Casimir bounds for spins 1/2 and 3/2 on a polyhedron of 6 triangles and 1 quadrilateral

Sites 1, 2, 4, 6 have spin s = 1/2; sites 3, 5 have spin s = 3/2. H = Σ J Sᵢ·Sⱼ over 11 bonds:
J = 4 on 3–5
J = 2 on 1–2, 1–4, 2–6, 4–6
J = 1 on 1–3, 2–3, 2–5, 3–4, 4–5, 5–6
Bound E₀, the lowest of its 256 energies, by splitting H into solvable pieces.

Bounds are rounded outwards (lower ones down, upper ones up). Gaps, the slack and its shares come from the printed numbers.

If H is a sum of pieces, E₀ is at least the sum of their lowest eigenvalues. S(A) sums the spins on the sites A, so S(A)² = Σ s(s+1) + 2Σ Sᵢ·Sⱼ. Two such spins of sizes a and b, coupled to c (written a ⊗ b → c), have S(A)·S(B) = [c(c+1) − a(a+1) − b(b+1)]/2. Images are under the 4 symmetries generated by (1 6)(3 5) and (2 4).

Minimizing each bond, E₀ ≥ −4×2×(1/2)×(1/2 + 1) − 6×(1/2)×(3/2 + 1) − 4×(3/2)×(3/2 + 1) = −28.5. That would need S₂·S(1,3,5,6) = −2×0.75 − 2×1.25 = −4, below its minimum −2.5.

A star is a site with some of its neighbours. A linear program shares the couplings among stars:
  S₃·S(1,2,4,5) ≥ −(3/2)×(3 + 1) = −6; likewise S₅·S(2,3,4,6)
  2 S₁·S(2,4) ≥ −2×(1/2)×(1 + 1) = −2; likewise S₆·S(2,4)
  2 S₃·S₅ ≥ −2×(3/2)×(3/2 + 1) = −7.5
Pairs in several pieces get their full J: 2 + 2×1 = 4 on 3–5 (and pairs equivalent by symmetry). So E₀ ≥ −2×6 − 2×2 − 7.5 = −23.5. No weights do better: ⟨Sᵢ·Sⱼ⟩ = −0.5 on 1–2, 1–4, 2–6, 4–6; −0.75 on 1–3, 2–3, 2–5, 3–4, 4–5, 5–6; −3.75 on 3–5 obeys all such inequalities at this energy. But it makes S(2,3,5)² = 8.25 + 2×(−2×0.75 − 3.75) = −2.25, below its minimum 0.75.

Adding triangles:
  2 S₁·S(2,4) ≥ −2×(1/2)×(1 + 1) = −2; likewise S₆·S(2,4)
  0.5 S(2,3,5)² ≥ 0.5×(1/2)×(3/2) = 0.375; likewise S(3,4,5)²
  S₃·S(1,5) ≥ −(3/2)×(2 + 1) = −4.5; likewise S₅·S(3,6)
Pairs in several pieces get their full J: 4×1 = 4 on 3–5 (and pairs equivalent by symmetry). Subtract the squares' s(s+1) terms, 1×0.75 + 2×3.75 = 8.25. So E₀ ≥ −2×2 + 2×0.375 − 2×4.5 − 8.25 = −20.5. Bicliques such as S(2,4)·S(1,3,5,6) gain nothing.

S(A)², S(B)² and S(A)·S(B) commute, so mixed pieces are solvable too, bonded or not:
  0.5 S(1,6)·S(2,3,5) + 0.75 S(2,3,5)² is least at 1 ⊗ 1/2 → 1/2: 0.5×(−1) + 0.75×0.75 = 0.0625 [2 images]
  0.75 S₁·S(2,4) ≥ −0.75×(1/2)×(1 + 1) = −0.75; likewise S₆·S(2,4)
  −0.5 S₃·S(2,6) + 0.375 S(2,6)² is least at 3/2 ⊗ 1 → 5/2: −0.5×1.5 + 0.375×2 = 0 [4 images]
  S₃·S₅ ≥ −(3/2)×(3/2 + 1) = −3.75
Pairs in several pieces get their full J: 2×0.75 + 0.5 = 2 on 1–2; 2×0.5 = 1 on 1–3; 2×0.5 − 2×0.5 = 0 on 1–5; 1.5 − 0.5 = 1 on 2–3; 2×1.5 + 1 = 4 on 3–5 (and pairs equivalent by symmetry). Subtract the squares' s(s+1) terms, 4.5×0.75 + 3×3.75 = 14.625. So E₀ ≥ 2×0.0625 − 2×0.75 − 3.75 − 14.625 = −19.75.

Any state's mean energy bounds E₀ from above. A collinear state with 2, 3, 4 down frustrates 2–3, 3–4, 5–6 and gives −9 − 3×0.75 − 4×0.5 + 3×0.75 = −11. In a coupled state Sᵢ acts as gᵢS(A) (projection theorem), with g = 1 at first. Joining A to B adds the energy K times the product S(A)·S(B), where K = Σ J gᵢgⱼ over the bonds between them:
  Align S(1,6) to 1: g = 1/2.
  Align S(2,4) to 1: g = 1/2.
  S₃ with S₅, 3/2 ⊗ 3/2 → 0: product (0 − 3.75 − 3.75)/2 = −3.75, K = 4, energy −15.
  S(1,6) with S(2,4), 1 ⊗ 1 → 0: product (0 − 2 − 2)/2 = −2, K = 4×2×(1/2)×(1/2) = 2, energy −4.
So E₀ ≤ −15 − 4 = −19, with S = 0.

method | certified E₀ | relative gap to −19.20625
11 bonds | ≥ −28.500 | 48%
+ 52 stars | ≥ −23.500 | 22%
+ 6 triangles | ≥ −20.500 | 6.7%
+ 17 bicliques | ≥ −20.500 | 6.7%
9 pieces as above | ≥ −19.750 | 2.8%
SDP, ⟨O†O⟩ ≥ 0 for O linear in the spins (7 moments, <0.1 s) | ≥ −21.991 | 14%
SDP, O quadratic (32 moments, <0.1 s) | ≥ −19.20661 | 0.0019%
collinear | ≤ −11.000 | 43%
coupled | ≤ −19.000 | 1.1%
diagonalization (blocks ≤ 15, <0.1 s) | −19.20626 to −19.20625 | 0

Uncertified ⟨Sᵢ·Sⱼ⟩, averaged over images, in the ground state (coupled state in brackets): −0.48 (−0.50) on 1–2, −0.20 (0.00) on 1–3, −0.02 (0.00) on 2–3, −3.72 (−3.75) on 3–5. The last split's slack, −19.20625 + 19.75 = 0.54375, divides among its pieces by how far their means in that state (from unrounded correlations) exceed their minima:
piece | mean | minimum | share with images
−0.5 S₃·S(2,6) + 0.375 S(2,6)² | 0.1064 | 0 | 78%
0.75 S₁·S(2,4) | −0.725 | −0.75 | 9%
S₃·S₅ | −3.716 | −3.75 | 6%
0.5 S(1,6)·S(2,3,5) + 0.75 S(2,3,5)² | 0.079 | 0.0625 | 6%
Rounding makes the shares total 99%.

Diagonalization finds S = 0 for the ground state. It puts other total spins, led by 1, above −17.246, so at least 1.96025 higher.